A Delsarte–Yudin test of the roots of A₁₁ as a ground state of −r on S¹⁰

N = 132 classical particles lie on the unit sphere in ℝ¹¹, and r is the chord between two. The energy E sums −r over all 8646 pairs, and E₀ is its minimum. The candidate is the roots of A₁₁, normalized.

Bounds are rounded outwards (lower ones down, upper ones up). Unlike other decimals, differences from a bound (also as percentages) use its printed value.

The Coxeter number is 12, so there are 11 × 12 roots. Each has its negative, 2 × 12 − 4 = 20 roots at 60°, as many at 120°, and the rest at 90°.

With t = x·y = 1 − r²/2, a pair has f(t) = −(2 − 2t)^(1/2). The zonal polynomials of S¹⁰ are P₁ = t, P₂ = (11t² − 1)/10, P₃ = (13t³ − 3t)/10, P₄ = (65t⁴ − 26t² + 1)/40, P₅ = (17t⁵ − 10t³ + t)/8, … Decimals are calculated from unrounded values, and then rounded.
t | partners n | f | P₂ | P₃ | P₄ | P₅
−1 | 1 | −2 | 1 | −1 | 1 | −1
−1/2 | 20 | −1.7320508 | 7/40 | −1/80 | −23/640 | 7/256
0 | 90 | −1.4142136 | −1/10 | 0 | 1/40 | 0
1/2 | 20 | −1 | 7/40 | 1/80 | −23/640 | −7/256
So E/N = ½ Σ n f = −91.96012. The candidate's structure factors S_k = 1 + Σ n P_k are S₁ = 0, S₂ = 0, S₃ = 0, S₄ = 45/16, S₅ = 0, so it's a 3-design. Any configuration's S_k are sums of squares, and for h = Σ c_k P_k,
2E/N = 132c₀ − h(1) + Σ n (f − h) + Σ_(k≥1) c_k S_k.
A bound needs h ≤ f and c₁, c₂, … ≥ 0.

Interpolating f at its own −1, −1/2, −1/2, 0, 0, 1/2, 1/2 gives Newton coefficients −2, 0.53589838, 0.082903769, 0.033744674, 0.018687605, 0.019104148, 0.023190697, and h = −1.3967698 + 0.73116839 P₁ + 0.18618157 P₂ + 0.090772055 P₃ + 0.049847397 P₄ + 0.025360091 P₅ + 0.0080413563 P₆. It proves E₀/N ≥ −92.0342, and misses the candidate by (c₄S₄ + c₆S₆)/2 ≈ 0.074.

In an ideal 4-design, the 131 partners would have Σt = −1, Σt² = 11, Σt³ = −1, Σt⁴ = 23/13. Radau quadrature puts them at −1 and the roots of 13t² − 1, that is at −1, −0.2774, 0.2774, with weights 1, 65, 65. Let h touch f nearby. The divided differences of f at −1, −1/3, −1/3, 1/3, 1/3 are
order 0: −2, −1.6329932, −1.6329932, −1.1547005, −1.1547005
order 1: 0.55051026, 0.61237244, 0.71743894, 0.8660254
order 2: 0.092793268, 0.15759975, 0.2228797
order 3: 0.048604861, 0.09791993
order 4: 0.036986302
Newton's products expand as
t + 1 = 1 + P₁
(t + 1)(t + 1/3) = 14/33 + (4/3) P₁ + (10/11) P₂
(t + 1)(t + 1/3)² = 26/99 + (118/117) P₁ + (50/33) P₂ + (10/13) P₃
(t + 1)(t + 1/3)²(t − 1/3) = 16/3861 + (56/351) P₁ + (56/99) P₂ + (40/39) P₃ + (8/13) P₄
So h = −1.3972047 + 0.72915585 P₁ + 0.17892279 P₂ + 0.075323023 P₃ + 0.022760801 P₄. The slack f − h = (t + 1)(t + 1/3)²(t − 1/3)² f⁽⁵⁾(ξ)/120 is nonnegative, like every derivative of f. Hence E₀/N ≥ (132c₀ − h(1))/2 ≈ (132 × (−1.3972047) − (−0.391042))/2, and
−92.0200 ≤ E₀/N ≤ −91.9601.

These bounds differ by 0.0599, which is 13% of the 0.477 saved over random positions. Of the slack, 3.0% comes from t = −1/2, 23.6% from t = 0, 19.9% from t = 1/2 and 53.5% from S₄. The candidate is not a ground state: numerical descent reaches a verified E/N ≤ −92.0133, which is below the candidate's E/N by 0.0532, or 89% of the gap. So −92.0200 ≤ E₀/N ≤ −92.0133.

Lower degrees give −93.0 (degree 1, contacts at −0.008), −92.30 (degree 2, contacts at −1, 0.077) and −92.031 (degree 3, contacts at −0.333, 0.25).